An exciton in a cavity of radius 4: a lower bound from the local energy, built term by term

Particles 1 and 2 move with masses 1 and 1 and charges −1 and 1, around a fixed centre. The distances of 1 and 2 from the centre are a and b, and from each other u. Throughout, ∇² stands for Σ∇ᵢ²/mᵢ and ∇f·∇g for Σ∇ᵢf·∇ᵢg/mᵢ, summed over the moving particles. A hard wall confines them to a ≤ 4 and b ≤ 4. E is the ground-state energy. In units with ħ = 1, in which the Coulomb energy of unit charges at unit distance is 1,
  H = −∇²/2 + V, with V = −1/u.
A large variational calculation gives E ≈ 0.076142 (computed). The task is to prove a lower bound without a basis set.

The configurations are |a − b| ≤ u ≤ a + b, with a ≤ 4 and b ≤ 4. The cosines of the triangle's angles at 1, 2 and the centre are c₁ = (a² + u² − b²)/(2au), c₂ = (b² + u² − a²)/(2bu) and c = (a² + b² − u²)/(2ab). The lowest state is unique and has no nodes, so it is a function of a, b and u. With Δ = ∇²,
  |∇a|² = 1, |∇b|² = 1, |∇u|² = 2, ∇a·∇b = 0, ∇a·∇u = c₁, ∇b·∇u = c₂, Δa = 2/a, Δb = 2/b, Δu = 4/u.

The local energy of φ = exp(−S) is
  W = Hφ/φ = V + ΔS/2 − |∇S|²/2.
For any state ψ of this form, integration by parts gives ⟨ψ|H − W|ψ⟩ = ∫|∇ψ − ψ∇φ/φ|²/2 ≥ 0, so E ≥ inf W (Barta's inequality). Here S must be finite inside the region. It may have cusps, but no kink across a surface, which would add a delta function to W. W is concave in the coefficients of S, so optimizing them is a convex problem with one constraint for each configuration, and only a few constraints are active. Adding a multiple of f to S changes W at the rate Δf/2 − ∇S·∇f. It can raise the best bound by at most its coefficient times the sum of these rates, weighted by the active constraints' Lagrange multipliers. Limits are for ε → 0⁺. Where W diverges, the constraint is that its leading coefficient is not negative, and the rates are those of that coefficient. The rates use the printed coefficients. Multipliers and optimized values are only computed. The multipliers add up to 1, apart from those where W diverges, and negligible ones are left out. “Proved” means that W ≥ the bound, with its denominators cleared, was verified rigorously for all configurations by Bernstein subdivision. Proved bounds are rounded down, and the gaps and their percentages come from the bounds and E as printed.

Start with S = αu + β ln(16 − a²) + γ ln(16 − b²), for which
  W = (2α − 1)/u − α² − 3β/(16 − a²) + 2αβac₁/(16 − a²) − 2(β² + β)a²/(16 − a²)² − 3γ/(16 − b²) + 2αγbc₂/(16 − b²) − 2(γ² + γ)b²/(16 − b²)².
With γ = −0.7, β = −0.7 and α = 0.5, E ≥ −0.124 is proved, which leaves a gap of 0.20 to the computed E.
At the optimum, the active constraints are:
  (1) a = 2.5, b = 2.5, u = 5 (in line on opposite sides of the centre): multiplier 1
  (2) a = ε, b = ε, u = ε (both at the centre, 60° apart as seen from the centre): εW → 2α − 1, multiplier 0.66
Constraint (1) lies on b = a, u = 2a, where
  W = (2α − 1)/(2a) − 3(β + γ)/(16 − a²) − 2(β + γ)a²/(16 − a²)² − (α − 2βa/(16 − a²))²/2 − (α − 2γa/(16 − a²))²/2.

Each new term comes from a scan of simple ones, with constants sized from the variational wave function. Every candidate in turn is added, with all the coefficients roughly optimized, and one is picked by how much of the gap it closes, with a penalty for a long Δf. The other candidates shown are sampled afterwards, favouring those that gain, but leaving out any that beat it or nearly tie. Pairs of the candidates shown are tried too, though some may be skipped. A pair is kept only if it looks clearly better than those tried that include the term picked and have no tiny coefficient. The search also tries dropping a term that it added earlier, or changing any constant in it. These tries are reported only when they are adopted.

Round 1. About 190 candidates are tried for a term δf, including these:
  f = a²/(10 + b + u), Δf = 6/(10 + b + u) − 2a²/(b(10 + b + u)²) − 4a²/(u(10 + b + u)²) − 4ac₁/(10 + b + u)² + 2a²(3 + 2c₂)/(10 + b + u)³. It makes εW → −δ/36 at a = 2 + ε, b = ε, u = 2, so δ ≤ 0.
  f = ln(30 + b² + u²), Δf = 2(270 + 2a² + 5b² + 3u²)/(30 + b² + u²)².
  f = b/(2 + b), Δf = 8/(b(2 + b)³). It makes εW → δ/2 at a = 2 + ε, b = ε, u = 2, so δ ≥ 0.
  f = a³, Δf = 12a.
  f = ln(5 + u), Δf = 4/(u(5 + u)) − 2/(5 + u)².
  f = b/(0.5 + b), Δf = 4/(b(1 + 2b)³). It makes εW → 2δ at a = 2 + ε, b = ε, u = 2, so δ ≥ 0.
  f = au/(20 + a + b + u), Δf = 4a/(u(20 + a + b + u)) + 2u/(a(20 + a + b + u)) + 2c₁/(20 + a + b + u) − 2a(4 + c₁ + c₂)/(20 + a + b + u)² − 2au/(b(20 + a + b + u)²) − 2u(2 + c₁)/(20 + a + b + u)² + 4au(2 + c₁ + c₂)/(20 + a + b + u)³. It makes εW → −δ/144 at a = 2 + ε, b = ε, u = 2, and εW → δ/12 at a = ε, b = 2 + ε, u = 2, so δ = 0.
With all the coefficients optimized again:
  f | rates at (1), (2) | weighted sum | best δ | bound
  a²/(10 + b + u) | −0.048, 0 | −0.048 | −0.42 | −0.105
  ln(30 + b² + u²) | −0.25, 0 | −0.25 | −0.41 | −0.035
  b/(2 + b) | −0.067, 0.5 | 0.26 | no gain (meaning under about 1% of what is left to gain)
  a³ | −1.1, 0 | −1.1 | −0.0054 | −0.120
  ln(5 + u) | −0.14, 0.4 | 0.12 | 1.1 | 0.002
  b/(0.5 + b) | −0.044, 2 | 1.3 | no gain
Keep ln(5 + u), so that S = αu + β ln(16 − a²) + γ ln(16 − b²) + δ ln(5 + u).
With δ = 1.1, γ = −0.98, β = −0.98 and α = 0.284, E ≥ 0 is proved, which leaves a gap of 0.076.
At the optimum, the active constraints are:
  (1) a = 0.55, b = 0.55, u = 1.1 (in line on opposite sides of the centre): multiplier 0.54
  (2) a = 1.9, b = 1.9, u = 3.8 (in line on opposite sides of the centre): multiplier 0.25
  (3) a = 0.6, b = 0.6, u = 1.2 (in line on opposite sides of the centre): multiplier 0.11
  (4) a = 3.6, b = 0.3, u = 3.3 (in line on the same side of the centre): multiplier 0.05
  (5) a = 0.3, b = 3.6, u = 3.3 (in line on the same side of the centre): multiplier 0.05
Constraint (2) lies on a = b, u = 2b, where
  W = (2α − 1)/(2b) − 3(β + γ)/(16 − b²) − 2(β + γ)b²/(16 − b²)² + δ/(b(5 + 2b)) − δ/(5 + 2b)² − (α − 2βb/(16 − b²) + δ/(5 + 2b))²/2 − (α − 2γb/(16 − b²) + δ/(5 + 2b))²/2.

Round 2. About 190 candidates are tried for a term ηf, including these:
  f = ln(5 + b²), Δf = 6/(5 + b²) − 4b²/(5 + b²)².
  f = ln(0.5 + u), Δf = 4/(u(0.5 + u)) − 2/(0.5 + u)².
  f = ln(10 + a + b), Δf = 2/(a(10 + a + b)) + 2/(b(10 + a + b)) − 2/(10 + a + b)². It makes εW → η/12 at a = 2 + ε, b = ε, u = 2, so η ≥ 0.
  f = a³.
  f = (a − b)²/(10 + a + b), Δf = 4(a − b)/(a(10 + a + b)) − 4(a − b)/(b(10 + a + b)) + 4/(10 + a + b) − 2(a − b)²/(a(10 + a + b)²) − 2(a − b)²/(b(10 + a + b)²) + 4(a − b)²/(10 + a + b)³. It makes εW → −13η/36 at a = 2 + ε, b = ε, u = 2, so η ≤ 0.
  f = u²/(a + b), Δf = 12/(a + b) − 2u²/(a(a + b)²) − 2u²/(b(a + b)²) − 4u(c₁ + c₂)/(a + b)² + 4u²/(a + b)³. It makes εW → −η at a = 2 + ε, b = ε, u = 2, so η ≤ 0.
  f = abu/(5 + a + b + u)³. It makes εW → 4η/729 at a = 2 + ε, b = ε, u = 2, so η ≥ 0.
With all the coefficients optimized again:
  f | rates at (1), (2), (3), (4), (5) | weighted sum | best η | bound
  ln(5 + b²) | 0.43, −0.062, 0.41, 0.63, −1.0 | 0.24 | 0.031 | 0.005
  ln(0.5 + u) | 0.079, −0.26, 0.0031, −0.73, −0.73 | −0.095 | no gain
  ln(10 + a + b) | 0.22, −0.032, 0.19, 0.085, 0.085 | 0.14 | 0.88 | 0.025
  a³ | 2.8, 3.7, 3.0, −85, 1.9 | −1.4 | no gain
  (a − b)²/(10 + a + b) | 0.18, 0.14, 0.18, −2.8, −2.8 | −0.13 | no gain
  u²/(a + b) | −1.1, −1.4, −1.1, −4.3, −4.3 | −1.5 | −0.010 | 0.007
  abu/(5 + a + b + u)³ | 0.0033, −0.0021, 0.0029, 0.020, 0.020 | 0.0036 | 1.5 | 0.004
Keep ln(10 + a + b), so that S = αu + β ln(16 − a²) + γ ln(16 − b²) + δ ln(5 + u) + η ln(10 + a + b).
With η = 0.9, δ = 2, γ = −0.97, β = −0.97 and α = 0.106, E ≥ 0.023 is proved, which leaves a gap of 0.053.
At the optimum, the active constraints are:
  (1) a = 1.54, b = 1.54, u = 3.08 (in line on opposite sides of the centre): multiplier 0.569
  (2) a = 1.47, b = 1.47, u = 0.81 (32° apart as seen from the centre): multiplier 0.35
  (3) a = 1.97, b = 3.64, u = 1.67 (in line on the same side of the centre): multiplier 0.04
  (4) a = 3.64, b = 1.97, u = 1.67 (in line on the same side of the centre): multiplier 0.04
  (5) a = 1.5, b = 1.5, u = 0.8 (31° apart as seen from the centre): multiplier 0.001

Round 3. About 190 candidates are tried for a term ζf, including these:
  f = ln(50 + a² + b² + u²), Δf = 4(300 + 5a² + 5b² + 2u²)/(50 + a² + b² + u²)².
  f = ln(3 + a + b), Δf = 2/(a(3 + a + b)) + 2/(b(3 + a + b)) − 2/(3 + a + b)².
  f = (u − a)³/(2 + b)², Δf = −6(u − a)²/(a(2 + b)²) + 12(u − a)²/(u(2 + b)²) + 6(3 − 2c₁)(u − a)/(2 + b)² − 4(u − a)³/(b(2 + b)³) − 12c₂(u − a)²/(2 + b)³ + 6(u − a)³/(2 + b)⁴.
  f = (u − a)³/(0.5 + b)², Δf = −6(u − a)²/(a(0.5 + b)²) + 12(u − a)²/(u(0.5 + b)²) + 6(3 − 2c₁)(u − a)/(0.5 + b)² − 4(u − a)³/(b(0.5 + b)³) − 12c₂(u − a)²/(0.5 + b)³ + 6(u − a)³/(0.5 + b)⁴.
With all the coefficients optimized again:
  f | rates at (1), (2), (3), (4), (5) | weighted sum | best ζ | bound
  ln(50 + a² + b² + u²) | −0.018, 0.14, −0.30, −0.30, 0.14 | 0.015 | 0.58 | 0.030
  ln(3 + a + b) | −0.024, 0.066, −0.27, −0.27, 0.061 | −0.012 | −0.74 | 0.031
  (u − a)³/(2 + b)² | −0.25, −0.30, −0.17, 0.69, −0.30 | −0.23 | −0.0037 | 0.025
  (u − a)³/(0.5 + b)² | −1.0, −1.0, −0.31, 2.2, −1.0 | −0.84 | −0.0011 | 0.025
Keep ln(3 + a + b), so that S = αu + β ln(16 − a²) + γ ln(16 − b²) + δ ln(5 + u) + η ln(10 + a + b) + ζ ln(3 + a + b).
With ζ = −0.8, η = 2.7, δ = 2.1, γ = −0.95, β = −0.95 and α = 0.09, E ≥ 0.029 is proved, which leaves a gap of 0.047.
At the optimum, the active constraints are:
  (1) a = 1.7, b = 1.7, u = 3.4 (in line on opposite sides of the centre): multiplier 0.47
  (2) a = 1.44, b = 1.44, u = 0.85 (34° apart as seen from the centre): multiplier 0.34
  (3) a = 1.9, b = 3.5, u = 1.6 (in line on the same side of the centre): multiplier 0.07
  (4) a = 3.5, b = 1.9, u = 1.6 (in line on the same side of the centre): multiplier 0.07
  (5) a = 1.4, b = 1.4, u = 0.8 (33° apart as seen from the centre): multiplier 0.05
  (6) a = ε + ε², b = ε², u = ε + 2ε² (both at the centre, in line on opposite sides of the centre): ε²W → ζ/3 + η/10, multiplier 0.063

Round 4. About 190 candidates are tried for a term κf, including these:
  f = (a − b)²/(1 + a + b), Δf = 4(a − b)/(a(1 + a + b)) − 4(a − b)/(b(1 + a + b)) + 4/(1 + a + b) − 2(a − b)²/(a(1 + a + b)²) − 2(a − b)²/(b(1 + a + b)²) + 4(a − b)²/(1 + a + b)³.
  f = (a − b)/(0.5 + u), Δf = 2/(a(0.5 + u)) − 2/(b(0.5 + u)) − 4(a − b)/(u(0.5 + u)²) + 2(c₂ − c₁)/(0.5 + u)² + 4(a − b)/(0.5 + u)³.
  f = ab/(3 + a + b)², Δf = 2a/(b(3 + a + b)²) + 2b/(a(3 + a + b)²) − 8a/(3 + a + b)³ − 8b/(3 + a + b)³ + 12ab/(3 + a + b)⁴.
  f = (b − u)²/(5 + b + u)³, Δf = 4(b − u)/(b(5 + b + u)³) − 8(b − u)/(u(5 + b + u)³) + 2(3 − 2c₂)/(5 + b + u)³ − 6(b − u)²/(b(5 + b + u)⁴) − 12(b − u)²/(u(5 + b + u)⁴) + 12(b − u)/(5 + b + u)⁴ + 12(3 + 2c₂)(b − u)²/(5 + b + u)⁵.
  f = (b − u)²/(1 + b + u)³, Δf = 4(b − u)/(b(1 + b + u)³) − 8(b − u)/(u(1 + b + u)³) + 2(3 − 2c₂)/(1 + b + u)³ − 6(b − u)²/(b(1 + b + u)⁴) − 12(b − u)²/(u(1 + b + u)⁴) + 12(b − u)/(1 + b + u)⁴ + 12(3 + 2c₂)(b − u)²/(1 + b + u)⁵.
  f = ln(0.3 + (b − u)²), Δf = 4(b − u)/(b(0.3 + (b − u)²)) − 8(b − u)/(u(0.3 + (b − u)²)) + 2(3 − 2c₂)/(0.3 + (b − u)²) + 4(2c₂ − 3)(b − u)²/(0.3 + (b − u)²)².
With all the coefficients optimized again:
  f | rates at (1), (2), (3), (4), (5), (6) | weighted sum | best κ | bound
  (a − b)²/(1 + a + b) | 0.45, 0.52, −0.85, −0.85, 0.53, 0 | 0.30 | 0.014 | 0.034
  (a − b)/(0.5 + u) | 0, 0, 0.94, −0.94, 0, −2 | −0.13 | no gain
  ab/(3 + a + b)² | −0.019, −0.0055, −0.0038, −0.0038, −0.0044, 0 | −0.012 | −0.59 | 0.037
  (b − u)²/(5 + b + u)³ | −0.00070, 0.0042, 0.0028, 0.010, 0.0039, 0 | 0.0022 | 0.59 | 0.032
  (b − u)²/(1 + b + u)³ | 0.0025, 0.070, 0.034, 0.070, 0.072, 0 | 0.036 | 0.023 | 0.032
  ln(0.3 + (b − u)²) | −0.96, −2.1, −1.1, 9.4, −2.4, 0 | −0.70 | no gain
Keep ab/(3 + a + b)², so that S = αu + β ln(16 − a²) + γ ln(16 − b²) + δ ln(5 + u) + η ln(10 + a + b) + ζ ln(3 + a + b) + κab/(3 + a + b)².
With κ = −0.6, ζ = −0.8, η = 2.7, δ = 2, γ = −0.94, β = −0.94 and α = 0.109, E ≥ 0.035 is proved, which leaves a gap of 0.041.
At the optimum, the active constraints are:
  (1) a = 1.75, b = 1.75, u = 3.5 (in line on opposite sides of the centre): multiplier 0.38
  (2) a = 2.02, b = 1.25, u = 0.77 (in line on the same side of the centre): multiplier 0.19
  (3) a = 1.58, b = 3.31, u = 1.73 (in line on the same side of the centre): multiplier 0.16
  (4) a = 3.31, b = 1.58, u = 1.73 (in line on the same side of the centre): multiplier 0.14
  (5) a = 1.25, b = 1.99, u = 0.74 (in line on the same side of the centre): multiplier 0.13
  (6) a = 0.23 + ε, b = ε, u = 0.23 (particle 2 at the centre, in line on the same side of the centre): the coefficient of 1/ε in W, multiplier 0.038
  (7) a = ε, b = 0.2 + ε, u = 0.2 + 2ε (particle 1 at the centre, in line on opposite sides of the centre): εW → 5ζ/16 + 5η/51 + 5κ/256, multiplier 0.035

Round 5. About 190 candidates are tried for a term νf, including these:
  f = (a − b)²/(5 + u)², Δf = 4(a − b)/(a(5 + u)²) − 4(a − b)/(b(5 + u)²) + 4/(5 + u)² − 8(a − b)²/(u(5 + u)³) + 8(a − b)(c₂ − c₁)/(5 + u)³ + 12(a − b)²/(5 + u)⁴.
  f = (a² − b²)²/(2 + u), Δf = 8a²/(2 + u) + 8b²/(2 + u) − 4(a² − b²)²/(u(2 + u)²) − 8ac₁(a² − b²)/(2 + u)² + 8bc₂(a² − b²)/(2 + u)² + 4(a² − b²)²/(2 + u)³.
  f = a²/(1 + b + u), Δf = 6/(1 + b + u) − 2a²/(b(1 + b + u)²) − 4a²/(u(1 + b + u)²) − 4ac₁/(1 + b + u)² + 2a²(3 + 2c₂)/(1 + b + u)³.
  f = (a² − b²)², Δf = 8a² + 8b².
With all the coefficients optimized again:
  f | best ν | bound
  (a − b)²/(5 + u)² | −0.24 | 0.040
  (a² − b²)²/(2 + u) | −0.0012 | 0.045
  a²/(1 + b + u) | no gain
  (a² − b²)² | −0.00033 | 0.042
Keep (a² − b²)²/(2 + u), so that S = αu + β ln(16 − a²) + γ ln(16 − b²) + δ ln(5 + u) + η ln(10 + a + b) + ζ ln(3 + a + b) + κab/(3 + a + b)² + ν(a² − b²)²/(2 + u).
With ν = −0.001, κ = −1, ζ = −0.8, η = 2.9, δ = 2.2, γ = −0.97, β = −0.973 and α = 0.076, E ≥ 0.043 is proved, which leaves a gap of 0.033.
At the optimum, the active constraints are:
  (1) a = 1.68, b = 1.68, u = 1.02 (35° apart as seen from the centre): multiplier 0.46
  (2) a = 2, b = 2, u = 4 (in line on opposite sides of the centre): multiplier 0.39
  (3) a = 1.68, b = 1.68, u = 1.03 (36° apart as seen from the centre): multiplier 0.07
  (4) a = 3.63, b = 2.15, u = 1.48 (in line on the same side of the centre): multiplier 0.04
  (5) a = 2.15, b = 3.63, u = 1.48 (in line on the same side of the centre): multiplier 0.04
  (6) a = 1.6 + ε, b = ε, u = 1.6 + 2ε (particle 2 at the centre, in line on opposite sides of the centre): εW → 5ζ/23 + 5η/58 + 40κ/529, multiplier 0.19
  (7) a = ε, b = 2 + ε, u = 2 (particle 1 at the centre, in line on the same side of the centre): εW → ζ/5 + η/12 + 2κ/25, multiplier 0.0051

Round 6. About 180 candidates are tried for a term τf, including these:
  f = (a − b)²/(3 + a + b)³, Δf = 4(a − b)/(a(3 + a + b)³) − 4(a − b)/(b(3 + a + b)³) + 4/(3 + a + b)³ − 6(a − b)²/(a(3 + a + b)⁴) − 6(a − b)²/(b(3 + a + b)⁴) + 24(a − b)²/(3 + a + b)⁵.
  f = b³, Δf = 12b.
  f = ln(0.3 + (b − u)²).
  f = (a − b)²/(1 + a + b)², Δf = 4(a − b)/(a(1 + a + b)²) − 4(a − b)/(b(1 + a + b)²) + 4/(1 + a + b)² − 4(a − b)²/(a(1 + a + b)³) − 4(a − b)²/(b(1 + a + b)³) + 12(a − b)²/(1 + a + b)⁴.
  f = (b − u)²/(1 + b + u)², Δf = 4(b − u)/(b(1 + b + u)²) − 8(b − u)/(u(1 + b + u)²) + 2(3 − 2c₂)/(1 + b + u)² − 4(b − u)²/(b(1 + b + u)³) − 8(b − u)²/(u(1 + b + u)³) + 8(b − u)/(1 + b + u)³ + 6(3 + 2c₂)(b − u)²/(1 + b + u)⁴.
  f = (a − b)²/(10 + a + b)³, Δf = 4(a − b)/(a(10 + a + b)³) − 4(a − b)/(b(10 + a + b)³) + 4/(10 + a + b)³ − 6(a − b)²/(a(10 + a + b)⁴) − 6(a − b)²/(b(10 + a + b)⁴) + 24(a − b)²/(10 + a + b)⁵.
  f = ln(0.5 + u).
With all the coefficients optimized again:
  f | best τ | bound
  (a − b)²/(3 + a + b)³ | −5.4 | 0.052
  b³ | 0.0016 | 0.046
  ln(0.3 + (b − u)²) | −0.00027 | 0.045
  (a − b)²/(1 + a + b)² | −0.24 | 0.051
  (b − u)²/(1 + b + u)² | no gain
  (a − b)²/(10 + a + b)³ | 12 | 0.047
  ln(0.5 + u) | −0.014 | 0.046
Keep (a − b)²/(3 + a + b)³, so that S = αu + β ln(16 − a²) + γ ln(16 − b²) + δ ln(5 + u) + η ln(10 + a + b) + ζ ln(3 + a + b) + κab/(3 + a + b)² + ν(a² − b²)²/(2 + u) + τ(a − b)²/(3 + a + b)³.
With τ = −5, ν = −0.002, κ = −4.8, ζ = −1, η = 4.47, δ = 2.4, γ = −0.967, β = −0.967 and α = 0.045, E ≥ 0.051 is proved, which leaves a gap of 0.025.

In all, S = 0.045u − 0.967 ln(16 − a²) − 0.967 ln(16 − b²) + 2.4 ln(5 + u) + 4.47 ln(10 + a + b) − ln(3 + a + b) − 4.8ab/(3 + a + b)² − 0.002(a² − b²)²/(2 + u) − 5(a − b)²/(3 + a + b)³
gives E ≥ 0.051. The gap is 13% of the first one. Optimized, all the terms give 0.052, and leaving out one that was added earlier would give:
  without ln(5 + u): −0.067
  without ln(10 + a + b): 0.032
  without ln(3 + a + b): 0.047
  without ab/(3 + a + b)²: 0.040
  without (a² − b²)²/(2 + u): 0.037